Intermediate Hamiltonians for an algebraically screened charge

In the continuum in three dimensions, H = −½∇² + V(r) in atomic units, with V(r) = −1/(r(1 + 0.01r)³). Bound the lowest level E with ℓ = 2 and with ℓ = 3, by splitting off a solvable Coulomb Hamiltonian H₀ and projecting the rest on N functions. Errors, in brackets, are relative to the binding energy.

Bounds are rounded outwards (lower ones down, upper ones up), and the Sturmians' κ and Z in the safe direction. Errors come from the printed numbers.

Write H = H₀ + W with W > 0. By Cauchy–Schwarz, W ≥ Σ|i⟩(B⁻¹)ᵢⱼ⟨j| for any N functions, where Bᵢⱼ = ⟨i|1/W|j⟩. Bazley takes H₀'s lowest eigenstates, so the levels are bounded below by those of an N×N matrix, but capped at the first level of H₀ that is left out. Ritz's upper bound uses ⟨i|W|j⟩ in place of B⁻¹. Integrals and eigenvalues are enclosed in interval arithmetic, and errors are measured from the middle of a validated node count's interval. The tables give that matrix's lowest eigenvalue, the cap, and the resulting bounds.

For ℓ = 2, −0.0309094911 < E < −0.0309094910, and the next level is between −0.01061592 and −0.01061591. The base potential −1/r leaves W = 1/r − 1/(r(1 + 0.01r)³). H₀'s levels begin −1/18, −1/32 and −0.02, and its first two reduced radial functions are r³e^(−r/3) and (1 − r/12)r³e^(−r/4). In the first, ⟨1/W⟩ ≈ 40.59537, whose inverse 0.0246334 replaces ⟨W⟩ ≈ 0.0247488. For N = 2, with normalized functions, B ≈ [[40.5954, −2.43972], [−2.43972, 48.3209]] and B⁻¹ ≈ [[0.0247083, 0.00124752], [0.00124752, 0.0207580]].
N | matrix's lowest | cap | lower | Ritz | lower, next level
1 | −0.0309222 | −1/32 | −0.03125 (1.1%) | −0.03080 (0.35%) | −0.0313 (195%)
2 | −0.0309234 | −0.02 | −0.030924 (0.047%) | −0.030894 (0.050%) | −0.0200 (88%)
3 | −0.0309199 | −1/72 | −0.030920 (0.034%) | −0.0309019 (0.025%) | −0.0139 (31%)
4 | −0.03091828 | −1/98 | −0.0309183 (0.028%) | −0.0309041 (0.017%) | −0.0106233 (0.070%)
6 | −0.03091689 | −1/162 | −0.0309169 (0.024%) | −0.0309056 (0.013%) | −0.0106229 (0.066%)
The cap sets the lower bound on E at N = 1.

Bound Coulomb states are not complete, but the Sturmians Sₙ, which are r³ e^(−κr) times Laguerre polynomials orthonormal in the weight 1/r, are. With a base −Z/r, they make H₀ + ½κ² diagonal, with entries κ(n + 3) − Z for n = 0, 1, …. Projecting W on Sₙ/r then proves E ≥ −½κ² if that diagonal plus B⁻¹ is positive, and no omitted entry is negative. Any Z ≥ 1 keeps W positive, and Z is taken about as large as the omitted entries allow. The Ritz column uses its own κ, at which −½κ² is its result. For N = 1, κ = 0.2508 and Z = 1 give the entries −0.2476 and 0.0032, and B⁻¹ ≈ 0.247801 lifts the first to 0.00020. For N = 2, κ = 0.248729 and Z = 1.24 give the entries −0.493813, −0.245084 and 0.003645. Then B ≈ [[1.9760558, 0.32884328], [0.32884328, 1.8731163]], and the sum [[0.02747531, −0.09151709], [−0.09151709, 0.3048524]] has determinant 5.4×10⁻⁷.
N | κ | Z | lower | Sturmian Ritz | time
1 | 0.2508 | 1 | −0.03146 (1.8%) | −0.0276 (11%) | 60 ms
2 | 0.248729 | 1.24 | −0.030934 (0.079%) | −0.03052 (1.3%) | 0.2 s
3 | 0.2486397 | 1.49 | −0.0309109 (0.0046%) | −0.030871 (0.12%) | 0.3 s
4 | 0.24863459 | 1.74 | −0.030909580 (0.00029%) | −0.0309057 (0.012%) | 0.6 s
From below, three Sturmians beat the best result with six bound states.

For ℓ = 3, −0.009716285 < E < −0.009716284, and the next level is between −0.002728 and −0.002727. With the base −1/r, H₀'s levels begin −1/32, −0.02 and −1/72, and its first two reduced radial functions are r⁴e^(−r/4) and (1 − r/20)r⁴e^(−r/5). In the first, ⟨1/W⟩ ≈ 46.0522, whose inverse 0.0217145 replaces ⟨W⟩ ≈ 0.0219091. For N = 2, with normalized functions, B ≈ [[46.052244, −3.9839673], [−3.9839673, 56.414678]] and B⁻¹ ≈ [[0.021847943, 0.0015428873], [0.0015428873, 0.017834841]].
N | matrix's lowest | cap | lower | Ritz | lower, next level
1 | −0.009536 | −0.02 | −0.0200 (106%) | −0.00934 (3.9%) | −0.0200 (633%)
2 | −0.009717267 | −1/72 | −0.01389 (43%) | −0.009701 (0.16%) | −0.0139 (410%)
3 | −0.00971867 | −1/98 | −0.01021 (5.1%) | −0.0097090 (0.075%) | −0.01021 (274%)
4 | −0.00971873 | −1/128 | −0.0097188 (0.026%) | −0.0097115 (0.049%) | −0.00782 (187%)
6 | −0.00971853 | −0.005 | −0.0097186 (0.024%) | −0.0097131 (0.033%) | −0.00500 (83%)
The cap sets the lower bound on E at N = 1, 2 and 3.

With Sturmians, the entries are κ(n + 4) − Z. For N = 1, κ = 0.2 and Z = 1 give the entries −0.2 and 0, and B⁻¹ ≈ 0.382954 lifts the first to 0.18. For N = 2, κ = 0.167 and Z = 1 give the entries −0.332, −0.165 and 0.002. Then B ≈ [[2.303894, 0.5478440], [0.5478440, 2.312832]], and the sum [[0.127955, −0.108950], [−0.108950, 0.293178]] has determinant 0.026.
N | κ | Z | lower | Sturmian Ritz | time
1 | 0.2 | 1 | −0.0200 (106%) | −0.00320 (67%) | 60 ms
2 | 0.167 | 1 | −0.01395 (44%) | −0.00806 (17%) | 0.2 s
3 | 0.1429 | 1 | −0.01022 (5.2%) | −0.00928 (4.5%) | 0.3 s
4 | 0.1395 | 1.11 | −0.009731 (0.15%) | −0.00959 (1.3%) | 0.5 s
6 | 0.1394043 | 1.39 | −0.00971678 (0.0051%) | −0.0097085 (0.080%) | 0.9 s
From below, six Sturmians beat the best result with six bound states.